A local energy with a node for a cosh-type well on the line

(a) A particle on the line has H = −d²/dx² + V with V = cosh²x (ħ²/2m = 1). E₀ < E₁ < … are its levels among even states. Bound the excited level E₁.
(b) As in (a), with V = 2 cosh²x.
(c) As in (a), with V = 9 cosh²x.

Bounds are rounded outwards (lower ones down, upper ones up). Gaps and percentages come from the rounded numbers as printed.

(a) Put y = sech²x ∈ (0, 1], so that y′ = −2y tanh x, tanh²x = 1 − y and V = 1/y.

Let ξ = P exp(−∫W dx) have one node in x > 0. States that vanish at ξ's node form a subspace of codimension one, on which Barta's argument works on each side, so E₁ ≥ inf U with U = Hξ/ξ = V + W′ − W² + (2WP′ − P″)/P. W is chosen to cancel the pole, and primes mean d/dx.

Take P = y − 3/4 and W = (1/2) tanh x. Then
  2WP′ − P″ = 8y² − 6y = 8y(y − 3/4)
  V + W′ − W² = 1/y − 1/4 + 3y/4
  U = 1/y − 1/4 + 35y/4
  y(U − 45/8) = 1 − 47y/8 + 35y²/4 = (35/4)(y − 47/140)² + 31/2240 ≥ 0
so E₁ ≥ 45/8 > 5.62.

Take P = y − 7/10 and W = (209/120 − 9y/4) tanh x. Then
  2WP′ − P″ = −329y/30 + 659y²/30 − 9y³ = (47y/3 − 9y²)(y − 7/10)
  V + W′ − W² = 1/y − 43681/14400 + 246421y/14400 − 393y²/20 + 81y³/16
  U = 1/y − 43681/14400 + 472021y/14400 − 573y²/20 + 81y³/16
  y(U − 57/8) = 1 − 146281y/14400 + 472021y²/14400 − 573y³/20 + 81y⁴/16 = (1 − y)[(y − 1/5)²(313/16 − 81y/16) + 2(y − 3/10)² + 1/240 + 103y/2880] + 1/30 ≥ 0
so E₁ ≥ 57/8 > 7.12.

Upper bound. The eigenvalues of H on any two-dimensional subspace, its Ritz values, lie above E₀ and E₁ in turn. Take φ = sech²x and the orthogonal χ = (y − 4/5)φ. Matrix elements are taken as (g, Hh) = ∫(g′h′ + Vgh). Averaging over the normalized φ², ⟨yⁿ⁺¹⟩/⟨yⁿ⟩ = 2(n + 2)/(2n + 5), so ⟨1/y⟩ = 3/2, ⟨y⟩ = 4/5, ⟨y²⟩ = 24/35 and ⟨y³⟩ = 64/105. Then
  (φ, Hφ) = ⟨1/y + 4 − 4y⟩ = 3/2 + 4 − 16/5 = 23/10
  (φ, Hχ) = ⟨−4/(5y) − 11/5 + 56y/5 − 8y²⟩ = −6/5 − 11/5 + 224/25 − 192/35 = 13/175
  (χ, Hχ) = ⟨16/(25y) + 24/25 − 359y/25 + 144y²/5 − 16y³⟩ = 24/25 + 24/25 − 1436/125 + 3456/175 − 1024/105 = 1124/2625
  ‖χ‖² = ⟨16/25 − 8y/5 + y²⟩ = 16/25 − 32/25 + 24/35 = 8/175
The Ritz values solve (E − 23/10)(E − 281/30) = 169/1400, so E₀ ≤ 35/6 − √((53/15)² + 169/1400) = 35/6 − √88942/84 < 2.29 and E₁ ≤ 35/6 + √((53/15)² + 169/1400) = 35/6 + √88942/84 < 9.39.

So 7.12 ≤ E₁ ≤ 9.39, a gap of 37% of the spacing E₁ − E₀ (6.11). Numerically (uncertified) E₁ ≈ 8.325. On the same scale the lower bounds 5.62 and 7.12 miss it by 44% and 20%, and the upper by 17%.

(b) Put y = sech²x ∈ (0, 1], so that y′ = −2y tanh x, tanh²x = 1 − y and V = 2/y.

Take P = y − 4/5 and W = tanh x. Then
  2WP′ − P″ = 10y² − 8y = 10y(y − 4/5)
  V + W′ − W² = 2/y − 1 + 2y
  U = 2/y − 1 + 12y
  y(U − 35/4) = 2 − 39y/4 + 12y² = 12(y − 13/32)² + 5/256 ≥ 0
so E₁ ≥ 35/4 = 8.75.

Upper bound. Take φ = (sech x)^(5/2) and the orthogonal χ = (y − 5/6)φ. Averaging over the normalized φ², ⟨yⁿ⁺¹⟩/⟨yⁿ⟩ = (2n + 5)/(2(n + 3)), so ⟨1/y⟩ = 4/3, ⟨y⟩ = 5/6, ⟨y²⟩ = 35/48 and ⟨y³⟩ = 21/32. Then
  (φ, Hφ) = ⟨2/y + 25/4 − 25y/4⟩ = 8/3 + 25/4 − 125/24 = 89/24
  (φ, Hχ) = ⟨−5/(3y) − 77/24 + 395y/24 − 45y²/4⟩ = −20/9 − 77/24 + 1975/144 − 525/64 = 47/576
  (χ, Hχ) = ⟨25/(18y) + 145/144 − 3037y/144 + 39y² − 81y³/4⟩ = 50/27 + 145/144 − 15185/864 + 455/16 − 1701/128 = 1493/3456
  ‖χ‖² = ⟨25/36 − 5y/3 + y²⟩ = 25/36 − 25/18 + 35/48 = 5/144
The Ritz values solve (E − 89/24)(E − 1493/120) = 2209/11520, so E₀ ≤ 323/40 − √((131/30)² + 2209/11520) < 3.69 and E₁ ≤ 323/40 + √((131/30)² + 2209/11520) < 12.47.

So 8.75 ≤ E₁ ≤ 12.47, a gap of 47% of the spacing E₁ − E₀ (7.92). Numerically (uncertified) E₁ ≈ 11.551. On the same scale the lower bound misses it by 35%, and the upper by 12%.

(c) Put y = sech²x ∈ (0, 1], so that y′ = −2y tanh x, tanh²x = 1 − y and V = 9/y.

Take P = y − 8/9 and W = 3 tanh x. Then
  2WP′ − P″ = 18y² − 16y = 18y(y − 8/9)
  V + W′ − W² = 9/y − 9 + 12y
  U = 9/y − 9 + 30y
  y(U − 119/5) = 9 − 164y/5 + 30y² = 30(y − 41/75)² + 13/375 ≥ 0
so E₁ ≥ 119/5 = 23.8.

Upper bound. Take φ = sech⁴x and the orthogonal χ = (y − 8/9)φ. Averaging over the normalized φ², ⟨yⁿ⁺¹⟩/⟨yⁿ⟩ = 2(n + 4)/(2n + 9), so ⟨1/y⟩ = 7/6, ⟨y⟩ = 8/9, ⟨y²⟩ = 80/99 and ⟨y³⟩ = 320/429. Then
  (φ, Hφ) = ⟨9/y + 16 − 16y⟩ = 21/2 + 16 − 128/9 = 221/18
  (φ, Hχ) = ⟨−8/y − 47/9 + 344y/9 − 24y²⟩ = −28/3 − 47/9 + 2752/81 − 640/33 = 23/891
  (χ, Hχ) = ⟨64/(9y) − 272/81 − 3751y/81 + 236y²/3 − 36y³⟩ = 224/27 − 272/81 − 30008/729 + 18880/297 − 3840/143 = 51176/104247
  ‖χ‖² = ⟨64/81 − 16y/9 + y²⟩ = 64/81 − 128/81 + 80/99 = 16/891
The Ritz values solve (E − 221/18)(E − 6397/234) = 529/14256, so E₀ ≤ 515/26 − √((881/117)² + 529/14256) < 12.28 and E₁ ≤ 515/26 + √((881/117)² + 529/14256) < 27.35.

So 23.80 ≤ E₁ ≤ 27.35, a gap of 24% of the spacing E₁ − E₀ (14.5). Numerically (uncertified) E₁ ≈ 26.769. On the same scale the lower bound misses it by 20%, and the upper by 4.0%.